Choosing N-representability conditions beyond P, Q and G: the valence electrons of AsO at 3.45 Å

AsO, with its nuclei 3.45 Å apart along z. We keep 11 electrons in 8 localized ROHF/def2-TZVP orbitals of the doublet, and freeze the other 30. Filled in the mean field: 1 = pz(As), 2 = s(O), 3 = s(As), 4 = px(O), 5 = py(O). Half filled: 6 = px(As). Empty: 7 = py(As), 8 = pz(O).

H = Σ h_pq E_pq + ½ Σ (pq|rs)(E_pq E_rs − δ_qr E_ps), where E_pq = a_p†a_q + b_p†b_q, and a and b annihilate up and down electrons. Our bounds are for this finite model, defined by these rounded integrals, with h_pq = h_qp, (pq|rs) = (qp|rs) = (rs|pq) and all others zero. Repulsion integrals under 2 were replaced by their mean field. All energies are in millihartree.
h11 = −2742, h22 = −5590, h33 = −3144, h44 = −4914, h55 = −4912, h66 = −2614, h77 = −2605, h88 = −4905, h12 = −52, h13 = −178, h18 = 314, h23 = −4, h28 = 83, h38 = 8, h46 = 29, h57 = 38
(11|11) = 372, (11|22) = 176, (11|33) = 387, (11|44) = 173, (11|55) = 173, (11|66) = 338, (11|77) = 337, (11|88) = 186, (22|22) = 799, (22|33) = 154, (22|44) = 768, (22|55) = 767, (22|66) = 148, (22|77) = 148, (22|88) = 758, (33|33) = 450, (33|44) = 152, (33|55) = 152, (33|66) = 398, (33|77) = 395, (33|88) = 164, (44|44) = 793, (44|55) = 714, (44|66) = 147, (44|77) = 147, (44|88) = 708, (55|55) = 792, (55|66) = 147, (55|77) = 147, (55|88) = 708, (66|66) = 394, (66|77) = 345, (66|88) = 156, (77|77) = 386, (77|88) = 156, (88|88) = 777
(12|12) = 3, (13|13) = 83, (16|16) = 21, (17|17) = 22, (18|18) = 18, (24|24) = 156, (25|25) = 156, (28|28) = 152, (36|36) = 86, (37|37) = 83, (38|38) = 3, (45|45) = 39, (48|48) = 39, (58|58) = 39, (67|67) = 22
(11|18) = 31, (11|28) = −20, (11|38) = 6, (11|46) = 2, (11|57) = 2, (22|12) = 5, (22|13) = 31, (22|18) = −82, (22|28) = 2, (22|38) = −8, (22|46) = −8, (22|57) = −10, (33|12) = −3, (33|13) = −2, (33|18) = 38, (33|28) = −16, (33|38) = 9, (33|46) = 2, (33|57) = 2, (44|12) = 5, (44|13) = 30, (44|18) = −76, (44|38) = −7, (44|46) = −9, (44|57) = −9, (55|12) = 5, (55|13) = 30, (55|18) = −76, (55|38) = −7, (55|46) = −7, (55|57) = −11, (66|12) = −2, (66|13) = −2, (66|18) = 31, (66|28) = −14, (66|38) = 8, (66|46) = 2, (66|57) = 2, (77|12) = −2, (77|13) = −2, (77|18) = 31, (77|28) = −14, (77|38) = 8, (77|46) = 2, (77|57) = 2, (88|12) = 6, (88|13) = 32, (88|18) = −83, (88|28) = −3, (88|38) = −8, (88|46) = −7, (88|57) = −9
(12|13) = 2, (12|18) = −2, (12|28) = −20, (13|18) = −5, (13|23) = −2, (13|28) = −6, (13|38) = 14, (14|48) = −5, (15|58) = −5, (16|24) = 2, (16|68) = 4, (17|25) = 2, (17|78) = 4, (18|38) = 2, (23|28) = −3, (24|26) = −2, (24|36) = 3, (25|27) = −3, (25|37) = 3, (36|68) = 3, (37|78) = 3

How cheaply can we bound the energy E of the lowest doublet to within 0.7? The variational 2-RDM (two-electron reduced density matrix) lower bound, or bootstrap, is a semidefinite program. Its unknowns are the one- and two-body moments (expectation values), and it minimizes ⟨H⟩ under conditions that the true state meets. The moments that it finds, the minimizer, need not be those of any state. They can be taken real, and averaged over spin rotations and the changes of orbitals' signs that leave H unchanged. For an open shell, averaging over rotations makes the program smaller but the bound weaker. We start with the sum rules ⟨N⟩ = 11, ⟨E_pq N⟩ = 11⟨E_pq⟩ and ⟨S²⟩ = ¾, and with ⟨O†O⟩ ≥ 0 for every O that removes two electrons (the P condition), adds two (Q) or moves one (G). At each step we try further conditions, going on to larger ones, up to a limit, if none gains much. We shortlist them by their results, and from that list keep the cheapest that meets the target, or else the cheapest that gains at least half as much as the best.

For orbital 1, say, n1 = E11, m1 = 2 − n1, q1 = n1 − 1, S1 is its spin, and z1 and s1 project on zero and single occupation. A configuration lists the number of electrons in each orbital. The upper bound comes from a truncated configuration-interaction (CI) trial state, here CI in the configurations 12212111, 22212110, 02212112, 21212111, 12222011, 12112112, 11212112 and 12202211, at −26364.72. Its main configurations, with their weights rounded down, are 12212111 94.5%, 22212110 4.7%, 02212112 0.59%, 21212111 0.06%, 12222011 0.04%. We build several such states with the help of full CI, which is affordable here, and pick one with a small error. Full CI also guides the search, by showing how much is left to gain. Numbers are computed in floating point unless they are called proved. Proved bounds are rounded outwards. Unproved energies and gains can be off by 1 in their last digit, as we round them so that they add up. Working uses the printed numbers, an expectation value given without working uses the unrounded moments, and a 0 may be a small number rounded.

Step 1. P, Q and G give −26369.79, which leaves a gap of 5.07. We show a few of the moments, rounded, in units of 10⁻⁴. We mostly pick ones that differ a lot from the trial state's, or that a test below depends on.
moment | meaning | trial state | minimizer
m5 | holes in py(O) | 0 | 3755
m5q7 | holes in py(O) times excess electrons in py(As) | 0 | 384
q4q6 | excess electrons in px(O) times excess electrons in px(As) | −5 | −323
S1·S8 | spin correlation of pz(As) and pz(O) | −3893 | −4542
S4·S7 | spin correlation of px(O) and py(As) | −4158 | −1235
S7·S8 | spin correlation of py(As) and pz(O) | −3972 | −4571
E81 | an electron from pz(As) to pz(O) | −1560 | −1991
Against the trial state, the minimizer changes the terms of H that move no electrons by +10.6. Among the others, it saves most on moving an electron from pz(As) to pz(O) (−10.6).

Erdahl's T1 condition is ⟨O†O + OO†⟩ ≥ 0 for any sum O of products of three annihilators. The three-body terms cancel. T2 is like T1, but for products of a creator followed by two annihilators. The negative eigenvalues of the whole T1 matrix, over spin orbitals, add up to −12553 in those units, with most weight on products of the orbitals 167 (8%), 147 (7%), 478 (6%) and 177 (5%). Those of T2 add up to −81373, led by 8†18 (3%), 8†17 (3%), 8†16 (3%) and 6†78 (3%).

To find the numbered tests, we scan thousands of simple inequalities at the minimizer, and pick a few that it breaks, favouring short ones with a large estimated gain.

(1) The spin of pz(O) can't pair fully with pz(As), px(As) and py(As) at once. They have spin j ≤ 3/2, and its product with a spin ½ is at least −(j + 1)/2. So S8·(S1 + S6 + S7) ≥ −(5/4) s8.
⟨(5/4) s8 + S1·S8 + S6·S8 + S7·S8⟩ = (5/4)(9316) + (−4542) + (−4333) + (−4571) = −1801, which is impossible. The trial state gives 4.6.

(2) An orbital that is empty or doubly occupied acts as a spin ½ (Anderson's pseudospin), which adding a pair flips. W = ¼[(n4 − 1)(n6 − 1) + (E46² + E64²)] is a product of the pseudospins of px(O) and px(As). It is ¼ or −¾ if neither is singly occupied, and otherwise 0. So W ≥ −¾(1 − s6).
⟨¾(1 − s6) + W⟩ = ⟨¾ − ¾ s6 + ¼ q4q6 + ½ E64²⟩ = 7500 − ¾(9946) + ¼(−323) + ½(−12) ≈ −46, which is impossible. The trial state gives 0.9.

(3) An odd number of electrons in s(As) and py(O) leaves a net spin. With Y = m3 + m5 − 2 q7 − 1 and T = S3 − S5, Y + 2Tz is odd, so its square is at least 1, and averaging over rotations gives 3Y² + 4T² ≥ 3.
⟨Y²⟩ = ⟨5 − m3 − m5 + 4 q7 + 2 z3 + 2 z5 − 4 s7 + 2 m3m5 − 4 m3q7 − 4 m5q7⟩ = 50000 − 21 − 3755 + 4(−120) + 2(10) + 2(1) − 4(9877) + 2(11) − 4(11) − 4(384) = 4700
⟨T²⟩ = ⟨¾ s3 + ¾ s5 − 2 S3·S5⟩ = ¾(2) + ¾(3752) − 2(−2) = 2819.5
⟨3Y² + 4T² − 3⟩ = 3(4700) + 4(2819.5) − 30000 = −4622, which is impossible. The trial state gives 0.

T2′ extends T2 by letting each of its two squares add its own single annihilators, on any of the same orbitals, to O. Braces limit O to some orbitals. Three sets in braces give the orbitals for each of O's three factors. Doublet or quartet limits O to that spin. We can ask that a few orbitals have a positive reduced density matrix, with only the electron numbers and spins that the other orbitals can complete. Its higher moments are new unknowns, shared with any other condition on those orbitals.
A condition's cost is its number of Lagrange multipliers: one for an equation or inequality, and r(r + 1)/2 for each spin block with r rows, which makes 6304 for P, Q and G. Its least eigenvalue is that of its matrix at the current minimizer, in the moments' units, with a row for each distinct product of operators. Its gain is the rise in the bound when we add it and solve again. A density matrix has a row for each allowed state. Higher moments are chosen to make the least eigenvalue as large as possible, even where kept conditions share them.
To search for good orbitals for a type of condition, we estimate the gains of many choices, solve with up to three of the most promising, and list the best. Other candidates may just take the orbitals of a numbered test. In all we solve with 15 conditions, and list 10.
condition | cost | least eigenvalue | gain
(1) alone | 1 | – | 0.11
(2) alone | 1 | – | 0.03
density matrix of {1,5,7} | 104 | −16 | 0.20
density matrix of {3,5,7} | 104 | −13 | 0.07
(3) for every choice of orbitals | 168 | – | 0.08
quartet T2 on {1,6,7,8} | 300 | −559 | 0.07
T2′ on {1,5,7} | 606 | −199 | 0.09
quartet T1 on {1,3,4,5,6,7,8} | 630 | −160 | 0.03
density matrix of {1,6,7,8} | 847 | −21 | 1.43
T2′ on {1,4,6}†{1,8}{1,4,6,8} | 1110 | −642 | 0.71
We keep the density matrix of {1,6,7,8}, and the gap falls to 3.64.

Step 2.
moment | meaning | trial state | minimizer
m5 | holes in py(O) | 0 | 3658
s4 | px(O) singly occupied | 9995 | 6414
m5q7 | holes in py(O) times excess electrons in py(As) | 0 | 197
q4q7 | excess electrons in px(O) times excess electrons in py(As) | 0 | 197
E81 | an electron from pz(As) to pz(O) | −1560 | −1663

The negative eigenvalues of T1 add up to −11534, led by 167 (9%), 466 (7%), 177 (6%) and 577 (6%). Those of T2 add up to −74535, led by 8†17 (2%), 8†16 (2%), 6†78 (2%) and 7†68 (2%).

(4) X = m5 + q6 − 2 q7 takes integer values, so X² ≥ X.
⟨X⟩ = ⟨m5 + q6 − 2 q7⟩ = 3658 + (−15) − 2(−25) = 3693
⟨X²⟩ = ⟨5 + m5 + 2 z5 − s6 − 4 s7 + 2 m5q6 − 4 m5q7 − 4 q6q7⟩ = 50000 + 3658 + 2(2) − 9983 − 4(9971) + 2(−129) − 4(197) − 4(−3) = 2761
⟨½X(X − 1)⟩ = ½(2761) − ½(3693) = −466, which is impossible. The trial state gives 4.2.

(5) W = ¼[(n4 − 1)(n7 − 1) + (E47² + E74²)] is a product of the pseudospins of px(O) and py(As). It is ¼ or −¾ if neither is singly occupied, and otherwise 0. So W ≤ ¼(1 − s7).
⟨¼(1 − s7) − W⟩ = ⟨¼ − ¼ s7 − ¼ q4q7 − ½ E74²⟩ = 2500 − ¼(9971) − ¼(197) − ½(0) = −42, which is impossible. The trial state gives 0.

We solve with 15 conditions, and list 10.
condition | cost | least eigenvalue | gain
(4) alone | 1 | – | 0.03
density matrix of {4,7} | 15 | −24 | 0.03
(5) for every choice of orbitals | 56 | – | 0.03
density matrix of {5,6,7} | 104 | −7.3 | 0.04
quartet T2 on {1,2,3,8} | 300 | −3.0 | 0.04
T2′ on {4,5,6,7}†{1}{1,8} | 310 | −261 | 0.64
T2′ on {1,4,6} | 606 | −214 | 0.22
density matrix of {1,4,6,8} | 847 | −16 | 0.93
T1 on {1,8}{1,6,7}{4,5,6,7,8} | 925 | −638 | 1.99
T2′ on {1,4,6}†{1,8}{1,4,6,8} | 1110 | −626 | 0.59
We keep T1 on {1,8}{1,6,7}{4,5,6,7,8}, and the gap falls to 1.65.

Step 3.
moment | meaning | trial state | minimizer
s4 | px(O) singly occupied | 9995 | 8187
m3q6 | holes in s(As) times excess electrons in px(As) | 0 | 31
m3q7 | holes in s(As) times excess electrons in py(As) | 0 | 30
S1·S5 | spin correlation of pz(As) and py(O) | 0 | −1027
E81 | an electron from pz(As) to pz(O) | −1560 | −1764

The negative eigenvalues of T1 add up to −561, led by 466 (12%), 577 (10%), 467 (7%) and 136 (7%). Those of T2 add up to −3812, led by 5†57 (6%), 8†11 (4%), 1†88 (3%) and 4†66 (3%).

(6) X = m3 − q6 − q7, or 4 less the electrons in s(As), px(As) and py(As), takes integer values, so X² ≥ X.
⟨X⟩ = ⟨m3 − q6 − q7⟩ = 38 − (−48) − (−40) = 126
⟨X²⟩ = ⟨2 + m3 + 2 z3 − s6 − s7 − 2 m3q6 − 2 m3q7 + 2 q6q7⟩ = 20000 + 38 + 2(18) − 9933 − 9940 − 2(31) − 2(30) + 2(−19) = 41
⟨½X(X − 1)⟩ = ½(41) − ½(126) = −42.5, which is impossible. The trial state gives 0.5.

We solve with 14 conditions, and list 9.
condition | cost | least eigenvalue | gain
(6) alone | 1 | – | 0.12
(6) for every choice of orbitals | 56 | – | 0.12
quartet T1 on {1,2,3,4,5,6} | 210 | 989 | 0.00
quartet T2 on {1,2,3,8} | 300 | −5.3 | 0.08
density matrices of all pairs | 420 | −7.3 | 0.05
T2′ on {1,3,8} | 606 | −17 | 0.10
density matrix of {1,4,6,8} | 847 | −2.4 | 0.44
density matrix of {1,2,3,8} | 847 | −0.56 | 0.27
T2′ on {1,3,8}†{1,2}{2,3,8} | 981 | −7.1 | 0.10
We keep the density matrix of {1,4,6,8}, and the gap falls to 1.21.

Step 4.
moment | meaning | trial state | minimizer
s4 | px(O) singly occupied | 9995 | 7770
S1·S5 | spin correlation of pz(As) and py(O) | 0 | −1458
S5·S7 | spin correlation of py(O) and py(As) | 0 | −1397
E75 | an electron from py(O) to py(As) | 0 | 9
E81 | an electron from pz(As) to pz(O) | −1560 | −1712
Against the trial state, the minimizer changes the terms of H that move no electrons by +3.93. Among the others, it saves most on moving an electron from pz(As) to pz(O) (−1.91), then an electron from py(O) to py(As) (−0.83), then two electrons from s(As) to pz(As) and pz(O) (−0.70).

The negative eigenvalues of T1 add up to −435, led by 467 (13%), 788 (10%), 588 (8%) and 577 (7%). Those of T2 add up to −5082, led by 5†57 (15%), 5†15 (13%), 5†56 (8%) and 1†17 (3%).

(7) While py(O) holds one electron, the other orbitals have spin 0 or 1, to make ½ in all. Then S5·S = ½(S² + S5² − (S − S5)²) is ¾ or −¼. So S5·S ≥ −¼ s5.
⟨S5·S⟩ = ⟨¾ s5 + S1·S5 + S2·S5 + S3·S5 + S4·S5 + S5·S6 + S5·S7 + S5·S8⟩ = ¾(2194) + (−1458) + (−1) + (−1) + 7 + (−1129) + (−1397) + 526 = −1807.5
⟨¼ s5 + S5·S⟩ = ¼(2194) + (−1807.5) = −1259, which is impossible. The trial state gives 0.

(8) W = 3 S1·S5 + 2 S5·S7 vanishes unless py(O) has an unpaired electron. If only orbital 1 has one too, W ≥ −9/4, and if only 7 has, W ≥ −3/2. If both have, W is 5/4 in the quartet and −5/4 ± ½√7 in the doublets. So, rounding down, W ≥ −(21/8) s5.
⟨(21/8) s5 + 3 S1·S5 + 2 S5·S7⟩ = (21/8)(2194) + 3(−1458) + 2(−1397) ≈ −1409, which is impossible. The trial state gives 0.

We solve with 32 conditions, and list 12. From a long list like this one we also drop some at random, but never the best of all.
condition | cost | least eigenvalue | gain
(8) alone | 1 | – | 0.01
(7) alone | 1 | – | 0.03
quartet T2 on {1,2,3,8} | 300 | −3.9 | 0.06
(8) for every choice of orbitals | 336 | – | 0.02
density matrices of {1,2,3}, {1,3,8}, {3,6,8} and {4,6,7} | 416 | −4.4 | 0.18
density matrix of {1,2,3,8} | 847 | −0.42 | 0.23
T1 on {1,2,3,6,7,8} | 2695 | −14 | 0.08
T2′ on {1,2,3,8} | 2928 | −13 | 0.13
T1 on {1,3,6,7,8}{1,3,6,7,8}{1,2,4,5,7,8} | 7261 | −51 | 0.14
T2′ on {2,3,5,7,8}†{1,3,8}{1,2,3,5,7} | 11983 | −54 | 0.20
quartet T2 | 25200 | −252 | 0.14
T2 on {1,3,4,5,6,7,8}†{1,4,6,8}{1,3,5,6,7,8} | 45402 | −207 | 0.39
We keep the density matrix of {1,2,3,8}, and the gap falls to 0.98.

Step 5.
moment | meaning | trial state | minimizer
S1·S5 | spin correlation of pz(As) and py(O) | 0 | −1304
S5·S6 | spin correlation of py(O) and px(As) | 0 | −975
S5·S7 | spin correlation of py(O) and py(As) | 0 | −1242
E75 | an electron from py(O) to py(As) | 0 | −11
E81 | an electron from pz(As) to pz(O) | −1560 | −1686

The negative eigenvalues of T1 add up to −444, led by 788 (20%), 588 (19%), 467 (12%) and 567 (7%). Those of T2 add up to −4484, led by 5†57 (14%), 5†15 (13%), 5†56 (7%) and 1†17 (3%).

(9) The spin of py(O) can't pair fully with pz(As) and px(As) at once. They have spin j ≤ 1. So S5·(S1 + S6) ≥ −s5.
⟨s5 + S1·S5 + S5·S6⟩ = 1942 + (−1304) + (−975) = −337, which is impossible. The trial state gives 0.

(10) W = 2 S5·S7 + S1·S5 vanishes unless py(O) has an unpaired electron. If only orbital 7 has one too, W ≥ −3/2, and if only 1 has, W ≥ −¾. If both have, W is ¾ in the quartet and −¾ ± ½√3 in the doublets. So, rounding down, W ≥ −(13/8) s5.
⟨(13/8) s5 + 2 S5·S7 + S1·S5⟩ = (13/8)(1942) + 2(−1242) + (−1304) ≈ −632, which is impossible. The trial state gives 0.

We solve with 10 conditions, and list 9.
condition | cost | least eigenvalue | gain
(9) alone | 1 | – | 0.01
density matrix of {1,5,7} | 104 | −19 | 0.07
(9) for every choice of orbitals | 168 | – | 0.02
(10) for every choice of orbitals | 336 | – | 0.02
density matrices of all pairs | 420 | −1.1 | 0.01
density matrix of {1,5,7,8} | 847 | −6.8 | 0.25
quartet T1 | 1596 | 508 | 0.00
T2 on {1,3,4,5,6,7,8}†{1,4,6,8}{1,3,5,6,7,8} | 45402 | −173 | 0.29
T2′ on {1,3,4,6,7,8}†{1,5,6,7,8}{3,4,5,6,7,8} | 46041 | −149 | 0.32
We keep T2 on {1,3,4,5,6,7,8}†{1,4,6,8}{1,3,5,6,7,8}, and the gap falls to 0.69.

These five additions cost 48868, and meet the target. Leaving out each addition in turn would lose 0.27, 0.00, 0.14, 0.13 and 0.29. So T1 on {1,8}{1,6,7}{4,5,6,7,8}, the costliest that the target can spare, could now be dropped, which would save 925 and leave a gap of 0.69. For comparison, P, Q and G would leave 2.73 with all of T1 at a cost of 15792, or 0.91 with all of T2′ at a cost of 164856.

For the member of the multiplet with Sz = S, which S₊ annihilates, instead of the average over rotations, P, Q and G alone would cost 18200 and leave an energy gap of 3.40.

For the conditions that we kept, the Lagrange multipliers write H as a constant plus terms with nonnegative expectation values (a sum-of-squares certificate, too long to print). Rounding them and the trial state, checking in exact arithmetic and rounding the result outwards proves −26365.41 ≤ E ≤ −26364.71.
Evaluating the certificate in the trial state shows where the remaining gap is, rounded so as to add up: 0.24 in Q, 0.08 in G, 0.06 in the density matrix of {1,6,7,8}, 0.02 in T1 on {1,8}{1,6,7}{4,5,6,7,8}, 0.05 in the density matrix of {1,4,6,8}, 0.11 in the density matrix of {1,2,3,8} and 0.13 in T2 on {1,3,4,5,6,7,8}†{1,4,6,8}{1,3,5,6,7,8}. The other condition has under 0.01. Full CI gives −26364.98, so 0.26 of the gap is the trial state's own error.